Young-diagram inequalities for the SU(3) J₁–J₃ chain

For each n ∈ ℤ, the site aₙ has three states (colours), P swaps two sites, and

H = Σₙ [4 P(aₙ, aₙ₊₁) − P(aₙ, aₙ₊₃)].

Bound the ground-state energy per site, e, in exact rationals.

Bounds and percentage ranges are rounded outwards (lower ends down, upper ends up), but values after ≈ are rounded to the nearest. The gap and percentages come from the printed bounds.

Averaged over n, let x = ⟨P(aₙ, aₙ₊₁)⟩ and y = ⟨P(aₙ, aₙ₊₃)⟩, so that e = 4x − y. A block here is two groups of sites, with one coupling inside each and one between them. The sum P(A) of all swaps in a group equals Σ(column − row) over the boxes of its Young diagram, which has at most three rows and is written by row lengths. The swaps across are P(A; B) = P(A ∪ B) − P(A) − P(B), and α⊗β → γ gives the diagrams of A, B and A ∪ B. A block's lowest level is a linear inequality on the means, and a linear program combines these.

Single bonds give x ≥ −1 and y ≤ 1, so e ≥ −4 − 1 = −5. Such blocks of three, four, five or six gain nothing in x and y alone.

Bring in the uncoupled p = ⟨P(aₙ, aₙ₊₂)⟩, which must cancel in the end:
- 2P(a₁, a₄; a₂) − P(a₁, a₄) is least for [11]⊗[1] → [111], at 2(−3 + 1) − (−1) = −3, tied with [2]⊗[1] → [21], so 2x − y + 2p ≥ −3.
- 2P(a₁, a₃; a₂) − P(a₁, a₃) is least for [11]⊗[1] → [111], at 2(−3 + 1) − (−1) = −3, tied with [2]⊗[1] → [21], so 4x − p ≥ −3.
Then e = (2/5)(2x − y + 2p) + (4/5)(4x − p) − (3/5)y ≥ −6/5 − 12/5 − 3/5 = −21/5 = −4.2. An optimal point is x = −4/5, y = 1, p = −1/5.

All two-group blocks of up to six among seven consecutive sites, with 6 unknowns, stay at −21/5. The uncoupled p was picked with hindsight, by trying subsets of the means in this program's certificate.

From above, take products of antisymmetrized blocks. A swap is −1 inside one, and between blocks its mean is the chance of equal colours. Periods of 1, 2, 3 and 4 sites were searched.
- Single sites, repeated every three sites: give colour 1 to a₁, colour 2 to a₂ and colour 3 to a₃. Then x = 0 and y = 1, so e ≤ −1.
- Pairs, repeated every three sites: antisymmetrize a₂a₃ in colours {1, 2}; give colour 3 to a₁. Then x = (2×0 − 1)/3 = −1/3 and y = (1 + 2×1/2)/3 = 2/3, so e ≤ −2.
- Up to three sites, repeated every three sites: antisymmetrize a₁a₂a₃ in a singlet. Then x = (−2×1 + 1/3)/3 = −5/9 and y = 1/3, so e ≤ −23/9 ≈ −2.5556.

Numerically, weighted clusters of 9 sites certify e ≥ −3.589 (5 s), and a matrix-product state of bond dimension 32 certifies e ≤ −3.408 (2 s). The gap between the rational bounds −21/5 and −23/9 is 1.64, about 37% of the best upper bound's depth below the infinite-temperature energy of 1. By the numerical bounds, the rational lower bound's own error is 37 to 49% of that gap.

The matrix-product state has x = −0.691, y = 0.644 and p = 0.003 (uncertified). Its excess over −21/5 is the sum of each inequality's slack times its multiplier:

inequality | slack | multiplier | product
2x − y + 2p ≥ −3 | 0.980 | 2/5 | 0.392
4x − p ≥ −3 | 0.233 | 4/5 | 0.186
y ≤ 1 | 0.356 | 3/5 | 0.214

These products, from the rounded means, add up to 0.792.